Boundary terms in a cluster bound for the extended Hubbard model on the orthogonal-dimer chain at n = 1

Spin-½ electrons move on an infinite one-dimensional lattice with sites A, B, C and D in each cell. Each cell's bonds, with the far end's cell offset in brackets, are of three types:
  α (sides): A–B, A–C, B–D, C–D, with t = 1, V = 2
  β (dimers): B–C, with t = 0.7, V = 1.4
  γ (dimers): D–A(1), with t = 0.7, V = 1.4
Each site has three bonds.

  H = Σ_bonds [−t T_ij + V q_i q_j] + Σ_sites (U/2) q_i²,

with T_ij = Σ_σ (c†_iσ c_jσ + h.c.) and q_i = n_i − 1. Here U = 10. There is n = 1 electron per site, and e is the ground-state energy per site.

Take the cluster A0 B0 C0 D0 A1 B1, with sites numbered 1 to 6 in that order. Sites are named by position, so B1 is site B of cell 1. Which equalities between the means of equivalent operators raise its lower bound on e most, once the weights of H's own terms are optimized?

Bounds are rounded outwards (lower ones down, upper ones up). Gaps and percentages come from the printed numbers.

Averaging a ground state over the lattice's symmetries keeps its energy and gives equivalent terms equal means. The equivalent sites are A ~ D and B ~ C. So if a cluster operator h has the same total coefficient, for each type of term, as one cell of H − μ Σ q_i, then 4e = ⟨h⟩, which is at least the lowest level λ of h over all sectors of particle number and Sᶻ. Each bound has its own best μ, and a cluster's means refer to a mixture of the lowest states of h with the right density. The cluster has the bonds α 12 13 24 34 56, β 23, γ 45. Equal weights give
  h = −0.8(T_12 + T_13 + T_24 + T_34 + T_56) − 0.7(T_23 + T_45) + (10/3)(q_1² + q_2² + q_3² + q_4² + q_5² + q_6²) + 1.6(q_1 q_2 + q_1 q_3 + q_2 q_4 + q_3 q_4 + q_5 q_6) + 1.4(q_2 q_3 + q_4 q_5) − μ[(2/3)(q_1 + q_2 + q_3 + q_4 + q_5 + q_6)],
and e ≥ −0.46081 at μ ≈ 0.00. The largest sector has 400 states. Some of the means that should agree are (uncertified)
  q_1² 0.091, q_4² 0.108, q_5² 0.096;
  T_12 0.679, T_13 0.679, T_24 0.652, T_34 0.652, T_56 1.023;
  q_1 q_2 −0.044, q_1 q_3 −0.044, q_2 q_4 −0.042, q_3 q_4 −0.042, q_5 q_6 −0.073;
  q_1 −0.019, q_4 −0.018, q_5 0.0003;
  q_2 0.019, q_3 0.019, q_6 −0.001.
The optimized weights, at μ = −0.106, round to
  h = −1.691(T_12 + T_13)/2 − 2.309(T_24 + T_34)/2 − 0.7 T_23 − 0.7 T_45 + 0.551 q_1² + 9.479 q_4² − 0.03 q_5² + 10(q_2² + q_3²)/2 − 2.274(q_1 q_2 + q_1 q_3)/2 + 10.274(q_2 q_4 + q_3 q_4)/2 + 1.4 q_2 q_3 + 1.4 q_4 q_5 + 0.002 q_1 + 0.195 q_4 + 0.015 q_5 + 0.212(q_2 + q_3)/2.
With 0, 1, 2, … electrons the lowest levels are about 30.38, 9.13, 1.88, −0.63, −1.428, −1.429, −1.429, −1.429, −1.429, −0.71, 3.24, 9.62, 31.22. The proved minimum gives e ≥ −1.42938/4 ≥ −0.35735. A separate certificate, not shown, has less rounded coefficients, and its own minimum over all particle numbers gives −0.35734.

Upper bounds come from trial states. Uncorrelated sites, filled at random so as to minimize just the on-site terms, have energy 0. A Hartree–Fock state in a doubled cell (local spins up to 0.47, hardly any net spin) gives e ≤ −0.26917. Matrix-product states of bond dimension 16 and 40 give e ≤ −0.34708 and −0.34718. A gap is the distance from a lower bound to −0.34718, relative to the energy 0.34718 gained over the uncorrelated sites.

If operators F and G are equivalent in the lattice, a multiple of F − G may be added to h, and the best one forces ⟨F⟩ = ⟨G⟩. We write S_i for the spin at i, X_ij = Σ_σ (c†_iσ c_jσ + h.c.)(n_i,−σ − ½), Y_ij = Σ_σ (c†_iσ c_jσ + h.c.)(n_i,−σ − n_j,−σ)² and S_ij = ½ c†_i σ c_j + h.c. (σ being the Pauli matrices). For the five types of operator whose means disagree most, among simple ones on up to three orbitals, imposing just the most violated relation gives
  S_3·S_4 − S_5·S_6, with mean 0.161: e ≥ −0.35734;
  X_21 − X_65, with mean 0.071: e ≥ −0.35734;
  S_5·S_46 − S_4·S_35, with mean 0.066: e ≥ −0.35570;
  X_56 − X_13, with mean 0.059: e ≥ −0.35734;
  S_1·S_23 − S_4·S_23, with mean 0.038: e ≥ −0.35647.
Each step below makes such trials and keeps the best, reoptimizing all coefficients. An arrow is a translation, and ~ another symmetry.
step | F | G | their sites | ⟨F⟩, ⟨G⟩ before | both after | lower bound | its rise as a share of the starting gap
1 | S_5·S_46 | S_4·S_35 | A1 D0 B1 ~ D0 C0 A1 | −0.022, −0.088 | −0.050 | −0.35570 | 16%
2 | S_1·S_23 | S_4·S_23 | A0 B0 C0 ~ D0 B0 C0 | 0.053, 0.014 | 0.034 | −0.35480 | 8.9%
3 | S_3·S_46 | S_6·S_35 | C0 D0 B1 ~ B1 C0 A1 | 0.045, 0.002 | 0.027 | −0.35406 | 7.3%
4 | S_4·S_35 | S_4·S_25 | D0 C0 A1 ~ D0 B0 A1 | −0.047, −0.078 | −0.061 | −0.35368 | 3.7%
5 | X_46 | X_52 | D0 B1 ~ A1 B0 | 0.029, 0.002 | 0.011 | −0.35283 | 8.4%
6 | X_64 | X_25 | B1 D0 ~ B0 A1 | 0.017, −0.007 | −0.005 | −0.35242 | 4.0%
7 | Y_13 | Y_56 | A0 C0 ~ A1 B1 | 0.580, 0.518 | 0.580 | −0.35229 | 1.3%
8 | S_2·S_4 | S_5·S_6 | B0 D0 ~ A1 B1 | −0.435, −0.591 | −0.435 | −0.35217 | 1.2%
9 | S_2·S_5 | S_4·S_6 | B0 A1 ~ D0 B1 | 0.131, 0.090 | 0.108 | −0.35163 | 5.3%
10 | X_43 | X_56 | D0 C0 ~ A1 B1 | −0.019, −0.117 | −0.019 | −0.35161 | 0.2%
11 | S_2·S_46 | S_6·S_25 | B0 D0 B1 ~ B1 B0 A1 | 0.040, 0.025 | 0.035 | −0.35149 | 1.2%
12 | S_3·S_4 | S_1·S_2 | C0 D0 ~ A0 B0 | −0.435, −0.447 | −0.439 | −0.35125 | 2.4%
13 | X_54 | X_45 | A1 D0 ~ D0 A1 | 0.003, −0.009 | −0.004 | −0.35119 | 0.6%
14 | S_2·S_4 | S_1·S_3 | B0 D0 ~ A0 C0 | −0.439, −0.445 | −0.440 | −0.35110 | 0.9%
15 | S_3·S_5 | S_4·S_6 | C0 A1 ~ D0 B1 | 0.121, 0.113 | 0.115 | −0.35102 | 0.8%

At step 2 the largest mismatch, 0.182 between S_2·S_4 and S_5·S_6, would have gained 0.00012, against 0.00090 for the one kept.

Optimizing the weights of H's terms imposes 16 relations and gives −0.35734. Whole families, with P_ij = c†_i↑ c†_i↓ c_j↓ c_j↑ + h.c. and R_kij = c†_k↑ c†_k↓ (c_i↓ c_j↑ + c_j↓ c_i↑) + h.c., add to that:
family | more relations | lower bound | share of that gap closed
+ S_k·S_ij | 24 | −0.35292 | 44%
+ X_ij | 17 | −0.35439 | 29%
+ S_i·S_j | 6 | −0.35490 | 24%
+ q_k² S_i·S_j | 24 | −0.35533 | 20%
+ q_k² T_ij | 24 | −0.35542 | 19%
+ Y_ij | 6 | −0.35578 | 15%
+ q_i² q_j² | 6 | −0.35669 | 6.4%
+ P_ij | 6 | −0.35673 | 6.0%
+ q_i q_j | 2 | −0.35719 | 1.5%
+ q_i q_j² | 17 | −0.35725 | 0.9%
+ q_k S_i·S_j | 24 | −0.35726 | 0.8%
+ R_kij | 24 | −0.35729 | 0.5%
+ q_k T_ij | 24 | −0.35731 | 0.3%
+ the families on up to two orbitals together | 62 | −0.35100 | 62%
The first eight families' largest mismatches at the optimized weights are S_5·S_46 −0.022 against S_4·S_35 −0.088; X_21 0.022 against X_65 −0.049; S_2·S_4 −0.412 against S_5·S_6 −0.573; q_5² S_2·S_4 −0.026 against q_4² S_5·S_6 −0.039; q_3² T_45 0.037 against q_6² T_45 0.020; Y_12 0.578 against Y_34 0.565; q_2² q_5² 0.008 against q_4² q_6² 0.005; P_24 0.031 against P_56 0.025.
The families q_k q_i q_j and T_ij, with nine relations in all, gain next to nothing alone and have no row. The last row took 14 s from a warm start, and the 15 chosen relations reach 99.7% of its gain over their starting point.

The gap 0.00382 of the best bound splits among the terms of H by the difference of their uncertified means:
term | coefficient per site | mean in the bound | in the best trial state | part of the gap
q_i² on A and D | 2.5 | 0.07575 | 0.07248 | −0.0082
q_i² on B and C | 2.5 | 0.06665 | 0.06526 | −0.0035
T_ij on α bonds | −1 | 0.58630 | 0.58426 | 0.0020
q_i q_j on α bonds | 2 | −0.03205 | −0.03167 | 0.0008
T_ij on β bonds | −0.175 | 0.01934 | 0.01888 | 0.0001
q_i q_j on β bonds | 0.35 | −0.00160 | −0.00136 | 0.0001
T_ij on γ bonds | −0.175 | 0.27876 | 0.21368 | 0.0114
q_i q_j on γ bonds | 0.35 | −0.01102 | −0.00790 | 0.0011

Result: −0.35100 ≤ e ≤ −0.34718, a gap of 1.1%. The lower bound comes from adding the families on up to two orbitals together, by a separate certificate that is not shown. The best mean-field energy found, −0.26917, is too high by 0.07801 to 0.08183.